Ground-space overlaps and the gap of a 4-state chain with a matrix-product ground state

On an infinite chain with the states |0⟩, |1⟩, |2⟩, |3⟩, Ω has amplitudes ⋯A(s₁)A(s₂)⋯, where
A(0) = [[0,1], [1,0]]
A(1) = [[0,0], [1,0]]
A(2) = [[1,0], [0,1]]
A(3) = [[1,0], [0,0]]
In H = Σhᵢ, each h projects 2 adjacent sites on the kernel of their density matrix in Ω. Bound the bulk gap Δ.

All bounds are rounded outwards (lower ones down, upper ones up). Percentages come from the printed bounds.

The entries of A(s₁)A(s₂) give the 2-site states that occur in Ω:
(1,1): |00⟩ + |01⟩ + |22⟩ + |23⟩ + |32⟩ + |33⟩
(1,2): |02⟩ + |20⟩ + |30⟩
(2,1): |02⟩ + |03⟩ + |12⟩ + |13⟩ + |20⟩ + |21⟩
(2,2): |00⟩ + |10⟩ + |22⟩
They span 4 of 16 dimensions. Products of length 1 span all 2×2 matrices and 2 sites have exactly 4 zero-energy states. So on any longer stretch those differ only by their end indices, and Ω is the infinite chain's only one.

Lower bounds. Let εₘ be the least nonzero level of m consecutive terms with open ends. Terms more than 1 apart commute, so their products are ≥ 0, and ‖h‖ ≤ 1. Squaring the block and adding its translates, as Knabe did, then gives Δ ≥ (mεₘ − 1)/(m − 1), which no length below makes positive. Gosset and Mozgunov's weights j(m + 1 − j) on the terms give (25/21)(ε₄ − 1/5) at m = 4. A semidefinite program also finds a γ for which H² − γH splits into positive m-term pieces and positive distant products, so Δ ≥ γ.
m | largest matrix | εₘ ≥ | Gosset–Mozgunov | unknowns in the program | γ | seconds
2 | 31 | 0.4949 | none | 32 | 0.0663522 | 0.05
3 | 127 | 0.3132 | 0.0183 | – | not run | 0.02
4 | 511 | 0.2256 | 0.0304 | – | not run | 0.4

The transfer map E(X) = ΣA(s)XA(s)ᵀ is [[2,1], [2,1]] on X₁₁,X₂₂ and [[1,1], [1,1]] on X₁₂,X₂₁. From x²(x − 2)(x − 3) = 0 its top eigenvalue is λ = 3, with left eigenvector L = diag(2, 1) and right R = diag(1, 1). The next in modulus is 2, so the correlation length is 2.47.

Inner products of n-site ground states are entries of Eⁿ, here block by block:
E²: [[6,3], [6,3]]; [[2,2], [2,2]]
E³: [[18,9], [18,9]]; [[4,4], [4,4]]
E⁴: [[54,27], [54,27]]; [[8,8], [8,8]]
E⁵: [[162,81], [162,81]]; [[16,16], [16,16]]
They fix δ = ‖G_XY G_YZ − G_XYZ‖, where G projects on the zero-energy states of adjacent stretches X, Y, Z. Following Fannes, Nachtergaele and Werner, cover the chain by blocks XY of m terms, s = |X| = |Z| sites apart. Each is at least εₘ(1 − G), and those projectors add up to an operator with gap at least 1 − 2δ. Averaging over the s placements gives Δ ≥ (s/m)εₘ(1 − 2δ):
2+1+2 sites: δ ≤ 0.63, no bound
2+2+2 sites: δ ≤ 0.396, Δ ≥ (2/3)·0.3132·0.208 ≥ 0.0434
3+2+3 sites: δ ≤ 0.439, Δ ≥ (3/4)·0.2256·0.122 ≥ 0.0206
Nachtergaele's martingale method instead sorts an excitation by the leftmost site Z at which it leaves the ground space. If YZ has n sites and m terms, X is infinite and δ√n < 1, then Δ ≥ εₘ(1 − δ√n)²/m:
∞+2+1 sites: δ ≤ 0.371, δ√3 ≤ 0.643, Δ ≥ 0.4949·0.357²/2 ≥ 0.0315
∞+3+1 sites: δ ≤ 0.24, δ√4 ≤ 0.48, Δ ≥ 0.3132·0.52²/3 ≥ 0.0282
∞+4+1 sites: δ ≤ 0.158, δ√5 ≤ 0.354, Δ ≥ 0.2256·0.646²/4 ≥ 0.0235

One site has density matrix [[3,1,0,0], [1,1,0,0], [0,0,3,2], [0,0,2,2]]/9. A single mode Σₓe^(ikx)(Oₓ − ⟨O⟩)Ω is orthogonal to Ω, so Δ is at most its energy f/S, where f and S are the Fourier sums over all x of ⟨O₀†HOₓ⟩ and of the connected Cₓ = ⟨O₀†Oₓ⟩. The 9 best distinct bounds from the |s⟩⟨t|, with k the best multiple of π/2 or π/3 for each O:
O | ⟨O⟩ | C₀, C₁, C₂ | f | k | S | Δ ≤
|0⟩⟨2| | 0 | 1/3, 1/9, 2/27 | 5/14 + (1/63) cos k | 0 | 1 | 47/126
|0⟩⟨3| | 0 | 2/9, 0, 2/81 | 3/14 − (16/189) cos k | 0 | 10/27 | 7/20
|1⟩⟨2| | 0 | 1/3, 1/27, 1/81 | 1/2 + (5/189) cos k | 0 | 13/27 | 199/182
|1⟩⟨3| | 0 | 2/9, 0, 0 | 41/126 − (4/63) cos k | 0 | 2/9 | 33/28
|2⟩⟨0| | 0 | 1/3, 1/9, 2/27 | 3/7 + (2/63) cos k | 0 | 1 | 29/63
|2⟩⟨1| | 0 | 1/9, 1/27, 1/81 | 1/7 + (8/189) cos k | 0 | 7/27 | 5/7
|3⟩⟨0| | 0 | 1/3, 0, 2/81 | 19/42 − (10/189) cos k | 0 | 13/27 | 151/182
|3⟩⟨1| | 0 | 1/9, 0, 0 | 19/126 − (2/63) cos k | 0 | 1/9 | 15/14
|3⟩⟨3| | 2/9 | 14/81, 2/81, 0 | 16/63 + (4/189) cos k | 0 | 2/9 | 26/21
Optimizing a plane wave of one tensor that replaces the A's on 1, 2, 3, 4 sites (12, 48, 192, 768 parameters, 4 s) gives Δ ≤ 0.0663523, 0.0663523, 0.0663523, 0.0663523 at k = 0.

So 0.0663522 ≤ Δ ≤ 0.0663523, a width of under 0.001% of the upper bound. Overlapping blocks reach 65% of the upper bound, and the martingale method 47%.